Slowest relaxation of a stirred mixture of 4 species

N particles react by
2A ⇌ A + B, k = 3 forward, 6 back
A + B ⇌ 2B, k = 1 forward, 2 back
A + C ⇌ B + C, k = 2 forward, 4 back
A + D ⇌ B + D, k = 3 forward, 6 back
B + C ⇌ B + D, k = 4 forward, 2 back
2C ⇌ C + D, k = 6 forward, 3 back
2C ⇌ 2D, k = 12 forward, 3 back
at rates k·nn′/N, or k·n(n − 1)/N for like reactants. Bound the master equation's least nonzero decay rate Δ, over all compositions, as N → ∞.

All bounds are rounded outwards (lower ones down, upper ones up). The percentage width comes from the printed bounds.

Write dp/dt = −Hp/N. Detailed balance holds at A:B:C:D = 2:1:1:2, so H is similar to a sum of positive terms hᵢⱼ, one for each pair of particles. It conserves n(C) + n(D). Two particles: H = [[6,−6,0], [−6,7,−4], [0,−1,4]] on AA,AB,BB; H = [[2,0,−4,0], [0,3,0,−6], [−2,0,8,−2], [0,−3,−4,8]] on AC,AD,BC,BD; H = [[36,−3,−6], [−12,3,0], [−24,0,6]] on CC,CD,DD. So a pair term has norm at most 41.054.

Upper bounds. The fractions obey a′ = −3a² + 5ab − 2ac − 3ad + 2b² + 4bc + 6bd, b′ = 3a² − 5ab + 2ac + 3ad − 2b² − 4bc − 6bd, c′ = −4bc + 2bd − 30c² + 3cd + 6d², d′ = 4bc − 2bd + 30c² − 3cd − 6d². Near an equilibrium, linear observables are eigenfunctions up to an error of order 1/√N, so each nonzero eigenvalue x of the linearized dynamics is at least Δ. Among the species present, its matrix is minus the Jacobian. For absent species it is instead minus the rate matrix of one such particle in that background, which counts as lost when a reaction leaves two of them. A search for equilibria with low x gave these examples. By composition A:B:C:D,
2:1:0:0 has [[7,−14,0,0], [−7,14,0,0], [0,0,4,−2], [0,0,−4,2]]/3, x²(x − 2)(x − 7) = 0, so Δ ≤ 2.
0:0:1:2 has [[8,−16,0,0], [−8,16,0,0], [0,0,54,−27], [0,0,−54,27]]/3, x²(x − 8)(x − 27) = 0, so Δ ≤ 8.
12:6:1:2 has [[50,−100,0,0], [−50,100,0,0], [0,0,78,−39], [0,0,−78,39]]/21, x²(7x − 39)(7x − 50) = 0, so Δ ≤ 39/7.
2:1:1:2 has [[15,−30,0,0], [−15,30,0,0], [0,0,58,−29], [0,0,−58,29]]/6, x²(2x − 15)(2x − 29) = 0, so Δ ≤ 15/2.
2:1:2:4 has [[23,−46,0,0], [−23,46,0,0], [0,0,112,−56], [0,0,−112,56]]/9, x²(3x − 23)(3x − 56) = 0, so Δ ≤ 23/3.

Lower bounds. H² sums products of pair terms that coincide (≥ 0), share one particle (T) or are disjoint (R ≥ 0). If T + tR ≥ κH for n particles and some fixed t, averaging over the n-subsets of N particles gives T + tR(n − 3)/(N − 3) ≥ κH(N − 2)/(n − 2). For large N the left side is at most H², so Δ ≥ κ/(n − 2). For n = 3, κ is the least generalized eigenvalue away from the zero mode. On the classes of connected states on which H acts:
AAA,AAB,ABB,BBB: H = [[18,−12,0,0], [−18,20,−16,0], [0,−8,18,−12], [0,0,−2,12]], T = [[324,−300,168,0], [−450,494,−408,120], [126,−204,278,−228], [0,10,−38,108]], 4κ³ − 163κ² + 1789κ − 5364 = 0, κ = 4.987
AAC,AAD,ABC,ABD,BBC,BBD: H = [[10,0,−10,0,0,0], [0,12,0,−12,0,0], [−10,0,17,−2,−12,0], [0,−12,−4,18,0,−16], [0,0,−3,0,20,−4], [0,0,0,−4,−8,20]], T = [[104,0,−152,12,96,0], [0,162,24,−216,0,168], [−152,12,252,−38,−320,64], [24,−216,−76,334,128,−432], [24,0,−80,16,288,−96], [0,42,32,−108,−192,296]], 290κ⁵ − 15631κ⁴ + 295023κ³ − 2258476κ² + 5482496κ + 2970624 = 0, κ = −0.4524
ACC,ACD,ADD,BCC,BCD,BDD: H = [[40,−3,−6,−8,0,0], [−12,8,0,0,−10,0], [−24,0,12,0,0,−12], [−4,0,0,52,−5,−6], [0,−5,0,−20,19,−4], [0,0,−6,−24,−4,22]], T = [[312,−27,−60,−656,62,120], [−108,66,0,248,−164,24], [−240,0,126,480,24,−276], [−328,31,60,1344,−182,−172], [124,−82,12,−728,312,−52], [240,12,−138,−688,−52,356]], κ = 1.662
CCC,CCD,CDD,DDD: H = [[108,−6,−6,0], [−36,42,−6,−18], [−72,−12,12,0], [0,−24,0,18]], T = [[7884,−594,−432,108], [−3564,918,54,−324], [−5184,108,378,0], [864,−432,0,216]], 4κ³ − 387κ² + 7209κ − 32076 = 0, κ = 6.679
That proves nothing.
For n = 4, t = 1, κ is the least generalized eigenvalue away from the zero mode. On the classes of connected states on which H acts:
AAAA,AAAB,AABB,ABBB,BBBB: H = [[36,−18,0,0,0], [−36,39,−28,0,0], [0,−21,38,−30,0], [0,0,−10,33,−24], [0,0,0,−3,24]], T + R = [[1512,−1116,480,0,0], [−2232,2274,−1800,768,0], [720,−1350,1884,−1764,576], [0,192,−588,1134,−1104], [0,0,24,−138,528]], κ = 10.96
the 8 states connected to AAAC: κ = 0.7326
the 9 states connected to AACC: κ = 3.375
the 8 states connected to ACCC: κ = 9.559
CCCC,CCCD,CCDD,CDDD,DDDD: H = [[216,−9,−6,0,0], [−72,117,−12,−18,0], [−144,−36,54,−9,−36], [0,−72,−12,27,0], [0,0,−24,0,36]], T + R = [[39312,−2430,−1260,216,216], [−19440,11502,−1008,−1728,432], [−30240,−3024,3348,54,−1728], [6912,−6912,72,1458,0], [3456,864,−1152,0,1080]], κ = 17.51
So Δ ≥ 0.366.

Lower bounds on Δ as n grows. Knabe's version uses only the n-particle gap ε and the pair term's norm, and the other columns are κ/(n − 2):
n | largest matrix | gap ε of H ≥ | Knabe (ε − 41.054)/(n − 2) | t = 0 | t = 1 | t = 100 | seconds
3 | 6 | 3.046 | none | fails (≈ −0.45) | fails (≈ −0.45) | fails (≈ −0.45) | 0.03
4 | 9 | 4.994 | none | 0.148 | 0.366 | 1.85 | 0.05
5 | 12 | 6.965 | none | 0.490 | 0.768 | 1.935 | 0.06
7 | 20 | 10.93 | none | 0.882 | 1.17 | 1.969 | 0.1
10 | 36 | 16.9 | none | 1.18 | 1.44 | 1.982 | 0.2
15 | 72 | 26.89 | none | 1.43 | 1.63 | 1.9902 | 0.3
25 | 182 | 46.87 | 0.252 | 1.65 | 1.78 | 1.9947 | 2

So 1.9947 ≤ Δ ≤ 2, a width of 0.27% of the upper bound. A worst state (uncertified) at n = 25, t = 100 has mean composition 64:32:3:1%, against 67:33:0:0% for the best equilibrium above.